Bottom of the lowest band, from local energies, in a body-centred tetragonal lattice with space group I4cm

A particle in the infinite continuum has H = −∇² + V, where

V = −2 C₁ − 4 C₂
C₁ = sin 2z
C₂ = sin 2x sin y cos z − sin x sin 2y cos z

The coordinates are the phases bᵢ·r of the conventional cell's reciprocal basis, so ∇² = ∂x² + ∂y² + 0.75∂z², with energies in units of ħ²b₁²/2m. Reciprocal vectors G = (h, j, l) have integer entries with h + j + l even, and |G|² = h² + j² + 0.75l². Bound the least energy E₀, which is measured from V's mean.

Bounds are rounded outwards (lower ones down, upper ones up). Percentages come from the printed numbers.

Term by term V ≥ −(2×1 + 4×2) = −10, and subdividing the cell proves V ≥ v = −7.12. To improve on E₀ ≥ −7.12, write H = (∇ + ∇S)†·(∇ + ∇S) + ε, with S real and periodic. Here ε = V + ∇²S − |∇S|² is the local energy of exp(−S). The first term is nonnegative and annihilates exp(−S), so min ε ≤ E₀ ≤ max ε (Barta).

Build S from C₁ and C₂. Each symmetrized wave C below has −∇²C = tC, so its coefficient in ∇Cᵢ·∇Cⱼ is that in CᵢCⱼ times (tᵢ + tⱼ − t)/2.

wave | t | size at most
C₁ | 3 | 1
C₂ | 5.75 | 2
C₃ = cos x cos y | 2 | 1
C₄ = cos 2z | 3 | 1
C₅ = cos 2x + cos 2y | 4 | 2
C₆ = cos x cos y cos 2z | 5 | 1
C₇ = sin 2x sin y sin z − sin x sin 2y sin z | 5.75 | 2
C₈ = cos 2x cos 2z + cos 2y cos 2z | 7 | 2
C₉ = cos 3x cos y + cos x cos 3y | 10 | 2
C₁₀ = sin 2x sin y sin 3z − sin x sin 2y sin 3z | 11.75 | 2
C₁₁ = cos 4z | 12 | 1
C₁₂ = cos 3x cos y cos 2z + cos x cos 3y cos 2z | 13 | 2
C₁₃ = cos 4x + cos 4y | 16 | 2
C₁₄ = cos 3x cos 3y | 18 | 1
C₁₅ = cos 4x cos 2z + cos 4y cos 2z | 19 | 2
C₁₆ = cos 4x cos 2y + cos 2x cos 4y | 20 | 2
C₁₇ = cos 3x cos 3y cos 2z | 21 | 1
C₁₈ = cos 4x cos 2y cos 2z + cos 2x cos 4y cos 2z | 23 | 2

C₁² = 1/2 − (1/2) C₁₁, so |∇C₁|² = 3/2 + (3/2) C₁₁
C₁C₂ = (1/2) C₇ + (1/2) C₁₀, so ∇C₁·∇C₂ = (3/4) C₇ − (3/4) C₁₀
C₂² = 1/4 − (1/4) C₃ + (1/4) C₄ − (1/8) C₅ − (1/4) C₆ − (1/8) C₈ + (1/4) C₉ + (1/4) C₁₂ − (1/8) C₁₃ − (1/4) C₁₄ − (1/8) C₁₅ + (1/8) C₁₆ − (1/4) C₁₇ + (1/8) C₁₈, so |∇C₂|² = 23/16 − (19/16) C₃ + (17/16) C₄ − (15/32) C₅ − (13/16) C₆ − (9/32) C₈ + (3/16) C₉ − (3/16) C₁₂ + (9/32) C₁₃ + (13/16) C₁₄ + (15/32) C₁₅ − (17/32) C₁₆ + (19/16) C₁₇ − (23/32) C₁₈

For S = s₁C₁ + s₂C₂, ε has mean −1.5 s₁² − 1.4375 s₂², and its terms include C₁ times −2 − 3 s₁ and C₂ times −4 − 5.75 s₂.

The coefficients −2/3 and −16/23 would make ∇²S cancel V. Tuned for a term-by-term estimate, S = −0.064 C₁ − 0.44 C₂ gives
ε = −0.284444 − 1.808 C₁ − 1.47 C₂ + 0.2299 C₃ − 0.2057 C₄ + 0.09075 C₅ + 0.1573 C₆ − 0.04224 C₇ + 0.05445 C₈ − 0.0363 C₉ + 0.04224 C₁₀ − 0.006144 C₁₁ + 0.0363 C₁₂ − 0.05445 C₁₃ − 0.1573 C₁₄ − 0.09075 C₁₅ + 0.10285 C₁₆ − 0.2299 C₁₇ + 0.13915 C₁₈.
The waves add up to at most 7.114 in size, so E₀ ≥ −7.40, which is no better than v.

Tuned for the true minimum, S = −0.36 C₁ − 0.47 C₂ gives
ε = −0.51194375 − 0.92 C₁ − 1.2975 C₂ + 0.26231875 C₃ − 0.23470625 C₄ + 0.103546875 C₅ + 0.17948125 C₆ − 0.2538 C₇ + 0.062128125 C₈ − 0.04141875 C₉ + 0.2538 C₁₀ − 0.1944 C₁₁ + 0.04141875 C₁₂ − 0.062128125 C₁₃ − 0.17948125 C₁₄ − 0.103546875 C₁₅ + 0.117353125 C₁₆ − 0.26231875 C₁₇ + 0.158771875 C₁₈.
Subdivision proves −2.87 ≤ ε ≤ 2.6 everywhere.

Since min ε is concave in S, it can be maximized numerically, and then proved by subdivision. The listed waves join S in order of their terms' sizes in the last ε above. The shortfall is measured from the upper end of −1.392 ≤ E₀ ≤ −1.391, which Ritz's method and a Schur complement give in 559 fully symmetric functions (the ground state is positive, so it has that symmetry).

waves in S | rounded coefficients of C₁, C₂ | E₀ ≥ | relative shortfall | time
C₁ and C₂ | −0.36, −0.46 | −2.87 | 106% | 0.1 s
+ C₇, C₁₀ | −0.29, −0.43 | −2.82 | 103% | 0.2 s
+ C₃, C₁₇, C₁₈ | −0.38, −0.58 | −2.35 | 69% | 1.8 s
+ C₄, C₅, C₁₁, C₁₅, C₁₆ | −0.51, −0.58 | −1.95 | 40% | 0.6 s
+ C₆, C₈, C₉, C₁₂, C₁₃, C₁₄ | −0.48, −0.60 | −1.73 | 24% | 0.7 s
+ 18 more from the previous row's ε | −0.51, −0.65 | −1.58 | 14% | 1.5 s

The dual of the first row minimizes the energy over densities subject only to the uncertainty relation ⟨−∇²⟩ ≥ (9/4) ⟨C₁⟩²/⟨3/2 + (3/2) C₁₁⟩ and those for other mixtures of C₁ and C₂. These means are uncertified:

mean of | relaxed density | ground state
C₁ | 0.46 | 0.49
C₂ | 0.82 | 0.44
−∇² | 1.4 | 1.4

Second-order perturbation theory gives −2²×(1/2)/3 − 4²×(1/4)/5.75 ≈ −1.3623, which is provably too high, by about 2.1% of |E₀|.